Model of an ion on sidebands of two modes: lowest level of a sector

A doublet (σz = ±1, σ₊ = σ₋† = |↑⟩⟨↓|) couples to untruncated oscillators a and b. In units of a's quantum,
H = a†a + 2b†b + σz + 0.2(a²σ₊ + a†²σ₋) + 1.5(b†σ₊ + bσ₋).
Enclose the lowest energy E among the states that H connects to |0,1,↓⟩ (no quanta in a, one in b).

Bounds are rounded outwards (lower ones down, upper ones up). Gaps, misses and percentage errors come from the printed numbers.

a²σ₊ annihilates |0,1,↓⟩, and b†σ₊ and a†²σ₋ alternately generate |0,1,↓⟩, |0,2,↑⟩, |2,2,↓⟩, |2,3,↑⟩, |4,3,↓⟩, …. In this chain d(n) = ⟨n|H|n⟩ and β(n) = ⟨n−1|H|n⟩², counting sites from 0.
|2j,j+1,↓⟩: d(2j) = 2j + 2(j+1) − 1 = 4j + 1, β(2j) = 0.04(2j)(2j−1).
|2j,j+2,↑⟩: d(2j+1) = 2j + 2(j+2) + 1 = 4j + 5, β(2j+1) = 2.25(j+2).
Thus d = 1, 5, 5, 9, 9, 13, 13, 17, … and β = 0, 4.5, 0.08, 6.75, 0.48, 9, 1.2, 11.25, ….

For any weight q > 0, a link can lower the energy by at most qψ(n)² + (β/q)ψ(n−1)², by a completed square. So H ≥ diag R, with R(n) = d(n) − q(n) − β(n+1)/q(n+1) and q(0) = 0. The weights q(2j) = 2(2j) and q(2j+1) = 2.5(j+2) give
R(2j) = 4j + 1 − 2(2j) − 0.9 = 0.1,
R(2j+1) = 4j + 5 − 2.5(j+2) − 0.02(2j+1) = 1.46j − 0.02.
So R = 0.1, −0.02, 0.1, 1.44, 0.1, … and E ≥ R(1) = −0.02.

Now keep sites 0 to 3 exact. For the tail, q(2j) = 1.6(2j) and q(2j+1) = 2.5(j+2) give
R(2j) = 4j + 1 − 1.6(2j) − 0.9 = 0.8j + 0.1,
R(2j+1) = 4j + 5 − 2.5(j+2) − 0.025(2j+1) = 1.45j − 0.025.
Beyond site 3, R(n) ≥ R(4) = 1.7 ≥ x = 0.08, so there the pivots of H − x, eliminated inwards by p(n) = d(n) − x − β(n+1)/p(n+1), are at least q(n). From q(4) = 6.4, rounding down:
p(3): 8.92 − 0.48/6.4 → 8.845
p(2): 4.92 − 6.75/8.845 → 4.156
p(1): 4.92 − 0.08/4.156 → 4.9
p(0): 0.92 − 4.5/4.9 → 0.001
All are positive, so E ≥ 0.08. The state ψ = (50, −22, 1) has Σψ² = 2985 and Σdψ² = 2500 + 2420 + 5 = 4925, and the links subtract 2(1100√4.5 + 22√0.08) ≥ 4679.3, so ⟨H⟩ ≤ (4925 − 4679.3)/2985 ≤ 0.083.

The coupling lowers the level by S = d(0) − E ≈ 0.919. Each row is a separate certificate, whose pivots keep more digits than the worked ones.
last site kept | lower (pivots) | upper (chain cut there) | gap/S | time
1 | 0.0805 | 0.0846 | 0.0045 | 2 ms
2 | 0.08138 | 0.08197 | 6.4e-4 | 4 ms
3 | 0.0814928 | 0.0814976 | 5.2e-6 | 3 ms
4 | 0.08149382 | 0.08149421 | 4.2e-7 | 4 ms
5 | 0.0814939155 | 0.0814939187 | 3.5e-9 | 3 ms

The bound −0.02 misses by 11% of S, of which 99.66% is ⟨R⟩ − R(1) and 0.34% the dropped squares. Uncertified, ⟨a†a⟩ ≈ 0.00159, ⟨b†b⟩ ≈ 1.16 and ⟨σz⟩ ≈ −0.684.

Second-order perturbation theory about site 0 gives 1 − 4.5/4 ≈ −0.125, which is too low by 22% of S. Fourth order adds (4.5/4²)(4.5/4 − 0.08/4) ≈ 0.311, and the sum, 0.186, is too high by 11% of S.

With the couplings scaled by λ, new round weights, and the miss and S taken from each row's upper bound:
λ | bound from the least R | E | its miss/S
0.25 | 0.9062 | [0.9308, 0.9309] | 36%
0.5 | 0.625 | [0.735, 0.736] | 42%
1.5 | −1.025 | [−0.769, −0.768] | 15%
2 | −2.000 | [−1.713, −1.712] | 11%
3 | −5.75 | [−3.74, −3.73] | 43%